A lower bound worked in full for OBNO, (4e, 4o)

The model geometry is planar Cs, with these bond lengths in Å: B–O1 1.20; B–N 1.49; N–O2 1.20. Angles: O1–B–N 170°, O2–N–B 118°. Dihedral: O1–B–N–O2 180°. H is the Coulomb Hamiltonian of 4 electrons in the 4 natural orbitals of a ¹A′ CASSCF/def2-SVP solution, with 12 inner orbitals (11 a′, 1 a″) kept full.

Orbitals (Cs labels; main atomic weights):
1 (a′): on N; N 2p 49%, N 2s 45%
2 (a″): π(B–O1); O1 2p 72%, B 2p 26%
3 (a″): π*(B–O1); B 2p 63%, O1 2p 25%
4 (a″): π*(N–O2); N 2p 51%, O2 2p 30%, non-valence 16%

With E_pq = Σ_σ a†_pσ a_qσ, and leaving out the constant energy of the nuclei and inner orbitals, H = Σ h_pq E_pq + ½ Σ (pq|rs)(E_pq E_rs − δ_qr E_ps). The integrals below, rounded to whole millihartrees (mEh), define this finite model, whose lower bounds say nothing about the continuum. Those not related to them by permutation symmetry are zero.
h₁₁ = −1892, h₂₂ = −1571, h₃₃ = −1062, h₄₄ = −1136, h₂₃ = 98, h₂₄ = −15, h₃₄ = −65
(11|11) = 774, (22|22) = 613, (33|33) = 535, (44|44) = 657, (11|22) = 208, (11|33) = 246, (11|44) = 653, (22|33) = 546, (22|44) = 209, (33|44) = 250
(13|13) = 2, (14|14) = 114, (23|23) = 165, (24|24) = 4, (34|34) = 16
(11|23) = 35, (11|24) = 9, (11|34) = 40, (12|14) = 2, (13|14) = 9, (22|23) = −158, (22|24) = −1, (22|34) = −48, (23|24) = −15, (23|33) = −105, (23|34) = 12, (23|44) = 36, (24|33) = −3, (24|34) = 5, (24|44) = 14, (33|34) = −42, (34|44) = 49

Enclose its lowest singlet energy E by a trial state and a certificate short enough to check.

Energy bounds are rounded outwards (lower ones down, upper ones up), and floors on eigenvalues and the certificate's constant are rounded down. Gaps come from the printed energies.

The determinant Φ with occupations |2200⟩ has E₀ = 2h₁₁ + 2h₂₂ + (11|11) + (22|22) + 4(11|22) = −4707. These orthogonal functions have its spin:
E₃₂²Φ/2, with coupling to Φ (23|23) = 165, lies −2h₂₂ + 2h₃₃ − (22|22) + (33|33) − 4(11|22) + 4(11|33) − 2(13|13) = 1088 above it
E₄₁²Φ/2, with coupling to Φ (14|14) = 114, lies −2h₁₁ + 2h₄₄ − (11|11) + (44|44) − 4(11|22) + 4(22|44) − 2(24|24) = 1391 above it
On Φ and these, H − E₀ has the lower triangle [0; 165, 1088; 114, 0, 1391]. The coefficients 1, −0.15, −0.08 give E ≤ −4707 − 34.3576/1.0289 ≤ −4740.39. Full CI, which is numerically exact, gives E ≤ −4741.246, so the correlation energy E₀ − E is 34.246 mEh.

On 4 electrons, H is a sum over pairs of K = (h + h′)/3 + v, where h and h′ act on the pair's two electrons and v is their repulsion. A singlet has on average 3 singlet and 3 triplet pairs. Each costs at least K's lowest eigenvalue for its spin (the D condition). The normalized pair 11 has 2×(−1892)/3 + 774 = −487.3, and 12 has (−1892 − 1571)/3 + 208 ± 0. Here are K's blocks, as rounded lower triangles, each with a floor on its eigenvalues that was proved by exact elimination.
Singlet 11, 22, 23, 24, 33, 34, 44: [−487.3; 0, −434.3; 0, −177.2, −166.7; 2.8, −8.5, −84.7, −689.3; 2.0, 165.0, −102.3, 17.0, −173.0; 12.7, −21.2, 4.0, 73.7, −90.0, −466.7; 114.0, 4.0, 7.1, 12.7, 16.0, 38.7, −100.3] ≥ −730.7
Singlet 12, 13, 14: [−946.3; 67.7, −736.7; 6.0, 27.3, −242.3] ≥ −966.3
Triplet 12, 13, 14: [−946.3; 67.7, −740.7; 2.0, 9.3, −470.3] ≥ −966.7
Triplet 23, 24, 34: [−496.7; −54.7, −697.3; 20.0, 63.7, −498.7] ≥ −730.5
So E ≥ −3×966.3 − 3×966.7 = −5799.0, a gap of 3089% of the correlation energy.

Holes give the Q condition. The full shell has the Fock elements F₁₁ = −1892 + 774 + 2×208 + 2×246 − 2 + 2×653 − 114 = 980, F₂₂ = −1571 + 613 + 2×208 + 2×546 − 165 + 2×209 − 4 = 799, F₃₃ = −1062 + 535 + 2×246 − 2 + 2×546 − 165 + 2×250 − 16 = 1374, F₄₄ = −1136 + 657 + 2×653 − 114 + 2×209 − 4 + 2×250 − 16 = 1611, F₂₃ = −28, F₂₄ = −4 and F₃₄ = −68, and the energy tr(h + F) = −897. Its 4 holes have −F for h and the same repulsion, and form 3 singlet and 3 triplet pairs.
Singlet 11, 22, 23, 24, 33, 34, 44: [120.7; 0, 80.3; 0, −210.2, −13.3; 2.8, 0.5, −40.3, −590.3; 2.0, 165.0, −135.3, 17.0, −381.0; 12.7, −21.2, 10.3, 50.3, −27.3, −729.0; 114.0, 4.0, 7.1, 21.7, 16.0, 101.4, −417.0] ≥ −772.5
Singlet 12, 13, 14: [−385.0; 44.3, −536.7; 12.3, 71.7, −96.7] ≥ −558.3
Triplet 12, 13, 14: [−385.0; 44.3, −540.7; 8.3, 53.7, −324.7] ≥ −563.0
Triplet 23, 24, 34: [−343.3; −10.3, −598.3; 13.7, 40.3, −761.0] ≥ −771.1
So E ≥ −897 − 3×772.5 − 3×771.1 = −5527.8, a gap of 2297%.

Subtracting squares first does better. Let γ_pq = ⟨E_pq⟩ and Γ_pq,rs = Σ_στ ⟨a†_pσ a†_qτ a_sτ a_rσ⟩ = Γ_qp,sr = Γ_rs,pq in a real state, so that ⟨H⟩ = Σ h_pq γ_pq + ½ Σ (pr|qs) Γ_pq,rs. ‖B‖² is ⟨B†B⟩ summed over any spin components, P†_pq = a†_p↑a†_q↓ + a†_q↑a†_p↓ (one term if p = q), and σ_pq = a†_p σ a_q with Pauli's matrices.
s₁ = ‖P†₂₂ − 0.29P†₂₃ + 0.14P†₃₃‖² = 1.1878 − 1.0841γ₂₂ − 0.1037γ₃₃ + 0.6612γ₂₃ + 0.5Γ₂₂,₂₂ + 0.0841Γ₂₃,₂₃ + 0.0841Γ₂₃,₃₂ + 0.0098Γ₃₃,₃₃ − 0.58Γ₂₂,₂₃ + 0.14Γ₂₂,₃₃ − 0.0812Γ₂₃,₃₃
s₂ = ‖P†₁₁ + 0.09P†₄₄‖² = 1.0081 − γ₁₁ − 0.0081γ₄₄ + 0.5Γ₁₁,₁₁ + 0.00405Γ₄₄,₄₄ + 0.09Γ₁₁,₄₄
s₃ = ‖σ₄₄ + 0.13σ₃₄ + 0.1σ₄₃‖² = 0.03γ₃₃ + 3.0507γ₄₄ + 0.6γ₃₄ − 0.0538Γ₃₄,₃₄ − 0.0269Γ₃₄,₄₃ − 3Γ₄₄,₄₄ − 0.078Γ₃₃,₄₄ − 1.38Γ₃₄,₄₄
s₄ = ‖σ₂₄ + 0.39σ₂₂‖² = 0.4563γ₂₂ + 3γ₄₄ + 2.34γ₂₄ − 0.4563Γ₂₂,₂₂ − 2Γ₂₄,₂₄ − Γ₂₄,₄₂ − 2.34Γ₂₂,₂₄
s₅ = ‖σ₃₃ − 0.97σ₃₄ − 0.45σ₄₃ + 0.16σ₄₄‖² = 3.6075γ₃₃ + 2.8995γ₄₄ − 6.252γ₃₄ − 3Γ₃₃,₃₃ − 2.6068Γ₃₄,₃₄ − 1.7834Γ₃₄,₄₃ − 0.0768Γ₄₄,₄₄ + 8.52Γ₃₃,₃₄ − 2.619Γ₃₃,₄₄ + 1.3632Γ₃₄,₄₄

In ⟨H⟩ − 610.7s₁ − 348.1s₂ − 112s₃ − 9.7s₄ − 4s₅, these coefficients change:
constant: −1.1878×610.7 − 1.0081×348.1 ≥ −1076.31
γ₁₁: −1892 + 348.1 = −1543.9
γ₂₂: −1571 + 1.0841×610.7 − 0.4563×9.7 ≈ −913.37
γ₃₃: −1062 + 0.1037×610.7 − 0.03×112 − 3.6075×4 ≈ −1016.46
γ₄₄: −1136 + 0.0081×348.1 − 3.0507×112 − 3×9.7 − 2.8995×4 ≈ −1515.56
γ₂₃: 196 − 0.6612×610.7 ≈ −207.79
γ₂₄: −30 − 2.34×9.7 ≈ −52.7
γ₃₄: −130 − 0.6×112 + 6.252×4 ≈ −172.19
Γ₁₁,₁₁: 387 − 0.5×348.1 = 212.95
Γ₂₂,₂₂: 306.5 − 0.5×610.7 + 0.4563×9.7 ≈ 5.58
Γ₂₃,₂₃: 546 − 0.0841×610.7 ≈ 494.64
Γ₂₃,₃₂: 165 − 0.0841×610.7 ≈ 113.64
Γ₂₄,₂₄: 209 + 2×9.7 = 228.4
Γ₂₄,₄₂: 4 + 9.7 = 13.7
Γ₃₃,₃₃: 267.5 − 0.0098×610.7 + 3×4 ≈ 273.52
Γ₃₄,₃₄: 250 + 0.0538×112 + 2.6068×4 ≈ 266.45
Γ₃₄,₄₃: 16 + 0.0269×112 + 1.7834×4 ≈ 26.15
Γ₄₄,₄₄: 328.5 − 0.00405×348.1 + 3×112 + 0.0768×4 ≈ 663.4
Γ₁₁,₄₄: 114 − 0.09×348.1 ≈ 82.67
Γ₂₂,₂₃: −316 + 0.58×610.7 ≈ 38.21
Γ₂₂,₂₄: −2 + 2.34×9.7 ≈ 20.7
Γ₂₂,₃₃: 165 − 0.14×610.7 ≈ 79.5
Γ₂₃,₃₃: −210 + 0.0812×610.7 ≈ −160.41
Γ₃₃,₃₄: −84 − 8.52×4 = −118.08
Γ₃₃,₄₄: 16 + 0.078×112 + 2.619×4 ≈ 35.21
Γ₃₄,₄₄: 98 + 1.38×112 − 1.3632×4 ≈ 247.11
Sharing each, unrounded, among its equal moments gives new integrals, and a new K.
Singlet 11, 22, 23, 24, 33, 34, 44: [−603.37; 0, −597.76; 0, −21.96, −35.00; 2.83, 2.21, −91.70, −567.54; 2.00, 79.50, −162.41, 16.97, −130.61; 12.73, −21.21, 0.22, 6.37, −124.08, −551.41; 82.67, 4.00, 7.07, 7.38, 35.21, 134.15, 316.42] ≥ −611.12
Singlet 12, 13, 14: [−611.09; 0.37, −605.45; 2.22, 20.30, −252.82] ≥ −611.12
Triplet 12, 13, 14: [−611.09; 0.37, −609.45; −1.78, 2.30, −480.82] ≥ −611.21
Triplet 23, 24, 34: [−262.28; −61.70, −594.94; 23.78, −3.63, −603.70] ≥ −606.39
So E ≥ −1076.31 − 3×611.12 − 3×611.21 = −4743.30, a gap of 6.0%, and with the short trial state −4743.30 ≤ E ≤ −4740.39.

What each square buys, with the weights optimized afresh each time:
square | E ≥ with those up to it | E ≥ with all but it
s₁ | −5070 | −5095
s₂ | −4751.9 | −5070
s₃ | −4749.1 | −4749.6
s₄ | −4744.3 | −4749.1
s₅ | −4743.3 | −4744.3

A semidefinite program over all squares of aa, a†a† and a†a (DQG) certifies −4741.252 (a gap of 0.018%, in 0.04 s). Adding T1 and T2′, the sums of two squares of cubic operators whose three-electron terms cancel, gives −4741.247 (exact but for rounding).